Gap of a frustration-free condensate with 4 modes

N bosons with annihilators a, b, c, d have the Hamiltonian H/N, where H = B₁†B₁ + 2B₂†B₂ + B₃†B₃ + 2B₄†B₄ + 3B₅†B₅ + 3B₆†B₆ and
B₁ = a² − ab
B₂ = ac − ad
B₃ = ac − bd
B₄ = bc − bd
B₅ = c² − d²
B₆ = cd − d²
Bound the least nonzero level Δ as N → ∞.

All bounds are rounded outwards (lower ones down, upper ones up). The percentage width comes from the printed bounds.

H is a sum of positive terms hᵢⱼ, one for each pair of particles. On monomials in the creation operators it acts by differentiation, and is an integer matrix. It conserves n(c) + n(d). Two particles: H = [[2,−1], [−2,1]] on a²,ab; H = [[3,−2,0,−1], [−2,2,0,0], [0,0,2,−2], [−1,0,−2,3]] on ac,ad,bc,bd; H = [[6,0,−6], [0,3,−6], [−6,−3,12]] on c²,cd,d²; and H = 0 on any other pair. So a pair term has norm at most 16.685.

Upper bounds. A condensate φ on which every B vanishes has zero energy. Move one boson to an eigenvector of the weighted sum of ∇B∇Bᵀ/|φ|². That state is an eigenstate of H/N up to an error of order 1/√N, so each nonzero eigenvalue x is at least Δ. A search for condensates with low x gave these examples. By amplitudes a:b:c:d,
0:1:0:0 has [[1,0,0,0], [0,0,0,0], [0,0,2,−2], [0,0,−2,3]], x(x − 1)(x² − 5x + 2) = 0, so Δ ≤ (5 − √17)/2 ≤ 0.4385.
1:1:0:0 has [[1,−1,0,0], [−1,1,0,0], [0,0,5,−5], [0,0,−5,5]]/2, x²(x − 1)(x − 5) = 0, so Δ ≤ 1.
0:0:1:1 has [[1,−1,0,0], [−1,1,0,0], [0,0,15,−15], [0,0,−15,15]]/2, x²(x − 1)(x − 15) = 0, so Δ ≤ 1.
3:3:2:2 has [[13,−13,6,−6], [−13,13,−6,6], [6,−6,105,−105], [−6,6,−105,105]]/26, x²(169x² − 1534x + 1329) = 0, so Δ ≤ (59 − 2√538)/13 ≤ 0.9701.
1:1:1:1 has [[2,−2,1,−1], [−2,2,−1,1], [1,−1,20,−20], [−1,1,−20,20]]/4, x²(4x² − 44x + 39) = 0, so Δ ≤ (11 − √82)/2 ≤ 0.9724.
1:1:2:2 has [[5,−5,2,−2], [−5,5,−2,2], [2,−2,65,−65], [−2,2,−65,65]]/10, x²(25x² − 350x + 321) = 0, so Δ ≤ (35 − 2√226)/5 ≤ 0.9867.

Lower bounds. H² sums products of pair terms that coincide (≥ 0), share one particle (T) or are disjoint (R ≥ 0). If T + tR ≥ κH for n particles and some fixed t, averaging over the n-subsets of N particles gives T + tR(n − 3)/(N − 3) ≥ κH(N − 2)/(n − 2). For large N the left side is at most H², so Δ ≥ κ/(n − 2). For n = 3, κ is the least generalized eigenvalue away from the zero mode. On the classes of connected states on which H acts:
a³,a²b,ab²: H = [[6,−2,0], [−6,4,−2], [0,−2,2]], T = [[30,−14,4], [−42,20,−6], [12,−6,2]], κ² − 6κ + 1 = 0, κ = 3 − 2√2
a²c,a²d,abc,abd,b²c,b²d: H = [[8,−4,−1,−1,0,0], [−4,6,0,−1,0,0], [−2,0,6,−4,0,−2], [−2,−2,−4,6,0,0], [0,0,0,0,4,−4], [0,0,−1,0,−4,6]], T = [[50,−34,−9,0,0,2], [−34,32,8,−7,0,0], [−18,16,31,−26,4,−12], [0,−14,−26,31,0,4], [0,0,2,0,16,−20], [2,0,−6,2,−20,26]], 37κ⁵ − 700κ⁴ + 4663κ³ − 12738κ² + 11291κ + 1036 = 0, κ = −0.08362
ac²,acd,ad²,bc²,bcd,bd²: H = [[12,−2,−6,0,−1,0], [−4,8,−10,0,0,−2], [−6,−5,16,0,0,0], [0,0,0,10,−2,−6], [−2,0,0,−4,8,−10], [0,−1,0,−6,−5,18]], T = [[90,−18,−40,0,−14,14], [−36,75,−106,12,10,−40], [−40,−53,128,0,6,6], [0,6,0,56,−14,−40], [−28,10,12,−28,75,−126], [14,−20,6,−40,−63,186]], 2325κ⁵ − 77776κ⁴ + 939281κ³ − 4719076κ² + 6956565κ + 7990416 = 0, κ = −0.7306
c³,c²d,cd²,d³: H = [[18,0,−6,0], [0,12,−6,−18], [−18,−6,18,−18], [0,−6,−6,36]], T = [[216,0,−108,108], [0,162,−18,−432], [−324,−18,324,−594], [108,−144,−198,918]], κ³ − 48κ² + 675κ − 2880 = 0, κ = 8.453
That proves nothing.
For n = 4, t = 1, κ is the least generalized eigenvalue away from the zero mode. On the classes of connected states on which H acts:
a⁴,a³b,a²b²,ab³: H = [[12,−3,0,0], [−12,9,−4,0], [0,−6,6,−3], [0,0,−2,3]], T + R = [[144,−54,12,0], [−216,114,−48,12], [72,−72,48,−18], [0,12,−12,6]], (κ − 6)(κ² − 15κ + 6) = 0, κ = (15 − √201)/2
the 8 states connected to a³c: κ = 0.05270
the 9 states connected to a²c²: κ = −0.1674
the 8 states connected to ac³: κ = 0.5907
c⁴,c³d,c²d²,cd³,d⁴: H = [[36,0,−6,0,0], [0,27,−6,−18,0], [−36,−9,30,−18,−36], [0,−18,−12,45,−36], [0,0,−6,−9,72]], T + R = [[1080,0,−288,108,216], [0,810,−108,−864,864], [−1728,−162,1224,−648,−2376], [432,−864,−432,2214,−3240], [216,216,−396,−810,4536]], κ = 21.31
That proves nothing.

Lower bounds on Δ as n grows. Knabe's version uses only the n-particle gap ε and the pair term's norm, and the other columns are κ/(n − 2):
n | largest matrix | gap ε of H ≥ | Knabe (ε − 16.685)/(n − 2) | t = 0 | t = 1 | t = 100 | seconds
3 | 6 | 1.043 | none | fails (≈ −0.73) | fails (≈ −0.73) | fails (≈ −0.73) | 0.03
4 | 9 | 1.329 | none | fails (≈ −0.20) | fails (≈ −0.084) | 0.190 | 0.04
5 | 12 | 1.643 | none | fails (≈ −0.042) | 0.0923 | 0.313 | 0.06
7 | 20 | 2.357 | none | 0.0669 | 0.181 | 0.407 | 0.09
10 | 36 | 3.592 | none | 0.119 | 0.268 | 0.4324 | 0.1
15 | 72 | 5.807 | none | 0.150 | 0.342 | 0.4363 | 0.3
25 | 182 | 10.22 | none | 0.170 | 0.387 | 0.4373 | 2

So 0.4373 ≤ Δ ≤ 0.4385, a width of 0.27% of the upper bound. A worst state (uncertified) at n = 25, t = 100 has mean composition ≈0:96:2:2%, against 0:100:0:0% for the best condensate above.